The transverse-field Ising model on a doubly bridged pair of tetrahedra, at Γ = 1

With Pauli matrices on 8 sites, H = C − Γ Σ Xᵢ and C = Σ J ZᵢZⱼ over 14 bonds:
J = 1 on 1–2, 1–3, 1–4, 2–3, 2–4, 3–4, 3–6, 4–5, 5–6, 5–7, 5–8, 6–7, 6–8, 7–8
Bound the lowest energy E₀.

Bounds are rounded outwards (lower ones down, upper ones up), and the values g(b) are rounded down before they are summed. Errors come from the printed bounds.

C is least, −6, in 10 configurations, such as {1,2,5,6} down, which frustrates 1–2, 3–4, 5–6, 7–8. So −6 − 8×1 = −14 ≤ E₀ ≤ −8, the energy with every X = 1. Give each site half of its bonds' energy, of size at most ½Σ|J|. Xᵢ anticommutes with that, so E₀ ≥ −4×√(1² + 1.5²) − 4×√(1² + 2²) ≥ −16.156. That ignores frustration. Sharing out only 0.25C, and bounding the rest by C's minimum, E₀ ≥ −0.75×6 − 4×√(1² + 0.375²) − 4×√(1² + 0.5²) ≥ −13.245.

No off-diagonal element is positive, so E₀ ≥ min Hψ/ψ over configurations, for any ψ > 0 (Barta). Take ψ = r^(C/2) with r = 0.725. If flipping site i raises C by 2bᵢ, then Hψ/ψ = Σ g(bᵢ) with g(b) = −b/2 − 0.725ᵇ, which is at least −2.277 at b = 4, −1.882 at 3, −1.526 at 2, −1.225 at 1, −1 at 0, −0.88 at −1, −0.903 at −2, −1.125 at −3, −1.62 at −4. The worst configuration at each value of C:
C | configurations | down spins of the worst | Hψ/ψ
−6 | 10 | {1,2,5,6} | 4g(2) + 4g(1) ≥ −11.004
−4 | 40 | {1,3,5} | g(4) + 2g(2) + 2g(1) + g(0) + 2g(−1) ≥ −10.539
−2 | 74 | {3,5} | 2g(4) + 2g(0) + 4g(−1) ≥ −10.074
0 | 56 | {1,5} | g(4) + g(3) + g(0) + 3g(−1) + 2g(−2) ≥ −9.605
2 | 20 | {3,4} | 2g(2) + 2g(1) + 2g(−2) + 2g(−3) ≥ −9.558
4 | 24 | {1,3} | g(2) + 2g(1) + g(0) + g(−2) + 2g(−3) + g(−4) ≥ −9.749
6 | 20 | {1,2} | 2g(1) + 2g(0) + 2g(−3) + 2g(−4) ≥ −9.94
8 | 8 | {1} | g(3) + g(−1) + 2g(−2) + 2g(−3) + 2g(−4) ≥ −10.058
10 | 2 | {1,2,3,4} | 4g(−2) + 4g(−3) ≥ −8.112
14 | 2 | {} | 4g(−3) + 4g(−4) ≥ −10.98
So Barta's bound is E₀ ≥ −11.004.

The eigenvector certifies −10.07233 ≤ E₀ ≤ −10.07232. It has mean X ≈ 0.83, and weight ≈ 0.27 on the 10 minima of C. Optimized Barta and Rayleigh bounds, with sizes counted after symmetry, and errors from that upper end relative to the 2.07232 that it gains below −8:
  log ψ ∝ C (1 parameter): −11.001 (45%) and −9.998 (3.6%)
  a weight per bond (4 parameters): −10.744 (32%) and −10.041 (1.5%)
  + ZᵢZⱼ at distance 2 (6 parameters): −10.461 (19%) and −10.0651 (0.35%)
  + all ZᵢZⱼ (7 parameters): −10.375 (15%) and −10.0660 (0.30%)
  + any function of each bᵢ (10 parameters): −10.130 (2.8%) and −10.07175 (0.028%)
Minimizing ⟨H⟩ subject only to ⟨O†O⟩ ≥ 0 needs no enumeration. It gives −10.247 (8.4%; 23 moments) with O spanned by 1 and single Paulis, −10.247 (8.4%; 46 moments) with bond ZZ too and −10.0753 (0.14%; 223 moments, 0.2 s) with all bond strings.

The two simple lower bounds at other fields, each retuned, with wC shared out among the sites and the rest bounded by C's minimum:
Γ | w | anticommutation ≥ | r | Barta ≥ | E₀ ≤
0.25 | 0.05 | −7.83 | 0.52 | −6.80 | −6.30
3 | 0.8 | −27.73 | 0.8682 | −25.47 | −24.92
10 | 1 | −81.24 | 0.9536 | −80.52 | −80.32